A particle in a polyiamond of 17 triangles

·· ·· ·· ▲A ·· ·· ··
▲B ·· ▲C ▼D ▲E ▼F ··
▼G ▲H ▼I ▲J ▼K ▲L ▼M
▲N ▼O ·· ▼P ·· ▼Q ··

These equilateral triangles of side 1 are joined along their common edges. Bound the lowest eigenvalue λ₁ of the continuum −∇² with hard walls. How fast do the bounds converge?

Bounds are rounded outwards (lower ones down, upper ones up), and the tabulated levels μ are rounded down. Gaps and errors come from the printed numbers.

The area is 17√3/4, so Faber–Krahn gives λ₁ ≥ 2.468. Along the three lattice directions, chord lengths ℓ are at most (4, 3, 3) in K; (4, 4, 2) in H and I; (4, 3, 2) in D, J and L. Each chord costs at least π²/ℓ², |∇ψ|² is 2/3 of the three squared derivatives' sum, and no triangle, listed or not, has a smaller Σ1/ℓ² than the first, so λ₁ ≥ (2π²/3)(1/16 + 1/9 + 1/9) ≥ 1.873.

Crouzeix–Raviart functions are linear on each triangle and match only at edge midpoints. Their lowest level μ obeys μu = 16u − 4s, where s sums u over the other edges of an edge's two triangles. By Collatz–Wielandt, the largest s/u for any positive u on the 17 inner edges bounds μ from below:

edge | u | s | s/u ≤
AD | 38 | 53 + 71 = 124 | 3.264
BG | 11 | 35 | 3.182
CD | 53 | 38 + 64 + 71 = 173 | 3.265
CI | 64 | 53 + 68 + 88 = 209 | 3.266
DE | 71 | 38 + 53 + 50 + 91 = 232 | 3.268
EF | 50 | 71 + 91 = 162 | 3.240
EK | 91 | 71 + 50 + 97 + 79 = 297 | 3.264
GH | 35 | 11 + 68 + 35 = 114 | 3.258
HI | 68 | 64 + 35 + 35 + 88 = 222 | 3.265
HO | 35 | 35 + 68 + 11 = 114 | 3.258
IJ | 88 | 64 + 68 + 97 + 57 = 286 | 3.250
JK | 97 | 91 + 88 + 57 + 79 = 315 | 3.248
JP | 57 | 88 + 97 = 185 | 3.246
KL | 79 | 91 + 97 + 35 + 35 = 258 | 3.266
LM | 35 | 79 + 35 = 114 | 3.258
LQ | 35 | 79 + 35 = 114 | 3.258
NO | 11 | 35 | 3.182

So μ ≥ 16 − 4×232/71 = 208/71, from DE. Liu's bound 1/λ₁ ≤ 1/μ + (0.1893h)² allows for what such functions miss on triangles of side h. With h = 1 it gives λ₁ ≥ 2.651. From above, take a continuous piecewise linear ψ with these values on the lattice with h = 1/2, where dots lie on the wall:

                 ·
               ·   ·
     ·       ·   6   ·   ·   ·
   ·   ·   ·  13  14   7   ·
 ·   1   ·  13  20  15   ·   ·   ·
   ·   3   8  15  15   8   3   ·
     ·   3   ·   7   ·   3   ·
   ·   1   ·   ·   ·   ·   ·
 ·   ·   ·       ·       ·

With Σψ² = 1909 and Σψψ′ = 4065 over neighbouring pairs, λ₁ ≤ 32(5727 − 4065)/(5727 + 4065) ≤ 5.432. On finer meshes, the same two methods give:

h | edges | μ | lower | upper | gap/upper | time
1/2 | 85 | 3.8467 | 3.718 | 5.419 | 31% | 10 ms
1/4 | 374 | 4.21475 | 4.1753 | 4.7895 | 13% | 20 ms
1/8 | 1564 | 4.3641 | 4.3534 | 4.5899 | 5.2% | 50 ms
1/16 | 6392 | 4.42543 | 4.42269 | 4.51762 | 2.1% | 0.4 s (also bounding λ₂ to λ₅)

Given λ₂ ≥ 8.86 from the last mesh, Lehmann–Goerisch with 2285 quartic functions narrows this to 4.46956 ≤ λ₁ ≤ 4.47001.

Against λ₁ ≈ 4.46979, halving h divides the lower bound's error by 2.55, 2.53 and 2.47 in turn, and the upper bound's by 2.97, 2.66 and 2.51. The widest corners are 300°, where ψ grows as r^(3/5), so the factor should tend to 2^(6/5) = 2.30 rather than 4.